Anisotropic chiral two-photon Rabi model with a Stark term and a cross-Kerr term: which of two sectors lies lower

A doublet (σz = ±1, σ₊ = σ₋† = |↑⟩⟨↓|) couples to untruncated oscillators a and b. In units of a's quantum,
H = a†a + b†b + 0.1σz − 0.5σz a†a + 0.1a†a b†b + 0.1(a²σ₊ + a†²σ₋) + 0.25(b†²σ₊ + b²σ₋).
E₁ is the lowest energy among the states that H connects to |0,0,↓⟩ (no quanta in a, none in b), and E₂ the same for |0,0,↑⟩. Enclose E₂ − E₁.

Bounds are rounded outwards (lower ones down, upper ones up), and pivots are rounded down. Gaps come from the printed numbers.

First sector. a²σ₊ annihilates |0,0,↓⟩, and b†²σ₊ and a†²σ₋ alternately generate |0,0,↓⟩, |0,2,↑⟩, |2,2,↓⟩, |2,4,↑⟩, |4,4,↓⟩, …. In this chain d(n) = ⟨n|H|n⟩ and β(n) = ⟨n−1|H|n⟩², counting sites from 0.
|2j,2j,↓⟩: d(2j) = 2j + 2j − 0.1 + 0.5(2j) + 0.1(2j)² = 0.4j² + 5j − 0.1, β(2j) = 0.01(2j)(2j−1).
|2j,2j+2,↑⟩: d(2j+1) = 2j + (2j+2) + 0.1 − 0.5(2j) + 0.1(2j)(2j+2) = 0.4j² + 3.4j + 2.1, β(2j+1) = 0.0625(2j+2)(2j+1).
Thus d = −0.1, 2.1, 5.3, 5.9, 11.5, 10.5, 18.5, 15.9, … and β = 0, 0.125, 0.02, 0.75, 0.12, 1.875, 0.3, 3.5, ….

Second sector. b²σ₋ annihilates |0,0,↑⟩, and a†²σ₋ and b†²σ₊ alternately generate |0,0,↑⟩, |2,0,↓⟩, |2,2,↑⟩, |4,2,↓⟩, |4,4,↑⟩, ….
|2j,2j,↑⟩: d(2j) = 2j + 2j + 0.1 − 0.5(2j) + 0.1(2j)² = 0.4j² + 3j + 0.1, β(2j) = 0.0625(2j)(2j−1).
|2j+2,2j,↓⟩: d(2j+1) = (2j+2) + 2j − 0.1 + 0.5(2j+2) + 0.1(2j+2)(2j) = 0.4j² + 5.4j + 2.9, β(2j+1) = 0.01(2j+2)(2j+1).
Thus d = 0.1, 2.9, 3.5, 8.7, 7.7, 15.3, 12.7, 22.7, … and β = 0, 0.02, 0.125, 0.12, 0.75, 0.3, 1.875, 0.56, ….

In the first sector, ψ = (20, −3) has Σψ² = 409 and Σdψ² = −40 + 18.9 = −21.1, and the links subtract 2(60√0.125) ≥ 42.42, so ⟨H⟩ ≤ (−21.1 − 42.42)/409 ≤ −0.155. For any weight q > 0, a link can lower the energy by at most qψ(n)² + (β/q)ψ(n−1)², by a completed square. So H ≥ diag R, with R(n) = d(n) − q(n) − β(n+1)/q(n+1) and q(0) = 0. In the second sector, q(2j) = 1.25(2j) and q(2j+1) = 1.25(2j+2) give
R(2j) = 0.4j² + 3j + 0.1 − 1.25(2j) − 0.008(2j+1) = 0.4j² + 0.484j + 0.092,
R(2j+1) = 0.4j² + 5.4j + 2.9 − 1.25(2j+2) − 0.05(2j+1) = 0.4j² + 2.8j + 0.35.
Beyond site 3, R(n) ≥ R(4) = 2.66 ≥ x = 0.091, so there the pivots of H − x, eliminated inwards by p(n) = d(n) − x − β(n+1)/p(n+1), are at least q(n). From q(4) = 5, rounding down:
p(3): 8.609 − 0.75/5 → 8.459
p(2): 3.409 − 0.12/8.459 → 3.394
p(1): 2.809 − 0.125/3.394 → 2.772
p(0): 0.009 − 0.02/2.772 → 0.001
All are positive, so E₂ ≥ 0.091 > −0.155 ≥ E₁.

Conversely, for E₂, ψ = (20, −1) has Σψ² = 401 and Σdψ² = 40 + 2.9 = 42.9, and the links subtract 2(20√0.02) ≥ 5.65, so ⟨H⟩ ≤ (42.9 − 5.65)/401 ≤ 0.093. For E₁, q(2j) = 2j and q(2j+1) = 2j+2 give
R(2j) = 0.4j² + 5j − 0.1 − 2j − 0.0625(2j+1) = 0.4j² + 2.875j − 0.1625,
R(2j+1) = 0.4j² + 3.4j + 2.1 − (2j+2) − 0.01(2j+1) = 0.4j² + 1.38j + 0.09.
Beyond site 3, R(n) ≥ R(5) = 4.45 ≥ x = −0.157, and from q(4) = 4:
p(3): 6.057 − 0.12/4 → 6.027
p(2): 5.457 − 0.75/6.027 → 5.332
p(1): 2.257 − 0.02/5.332 → 2.253
p(0): 0.057 − 0.125/2.253 → 0.001
Hence 0.246 ≤ E₂ − E₁ ≤ 0.093 + 0.157 = 0.25.

With more digits, and the two gaps' sum relative to the splitting of about 0.248:
last site kept | E₁ | E₂ | both gaps/splitting | decided | time
1 | [−0.15567, −0.15542] | [0.09274, 0.09288] | 0.0016 | yes | 8 ms
2 | [−0.1555133, −0.1555100] | [0.09278049, 0.09278117] | 1.6e-5 | yes | 7 ms
3 | [−0.155512121, −0.155512109] | [0.0927807711, 0.0927807782] | 7.7e-8 | yes | 8 ms
So 0.248292880 ≤ E₂ − E₁ ≤ 0.248292900 from the last row, against 0.2 without the coupling. The last row's upper states have ⟨a†a⟩ ≈ 3.45e-5, ⟨b†b⟩ ≈ 0.0482 and ⟨σz⟩ ≈ −0.952, against ⟨a†a⟩ ≈ 0.00525, ⟨b†b⟩ ≈ 5.65e-5 and ⟨σz⟩ ≈ 0.995 (uncertified).

With the couplings scaled by λ:
λ | E₂ − E₁
0.25 | [0.203, 0.204]
0.5 | [0.212, 0.213]
0.75 | [0.227, 0.228]
1 | [0.248, 0.249]
1.25 | [0.274, 0.275]
1.5 | [0.305, 0.306]
2 | [0.379, 0.380]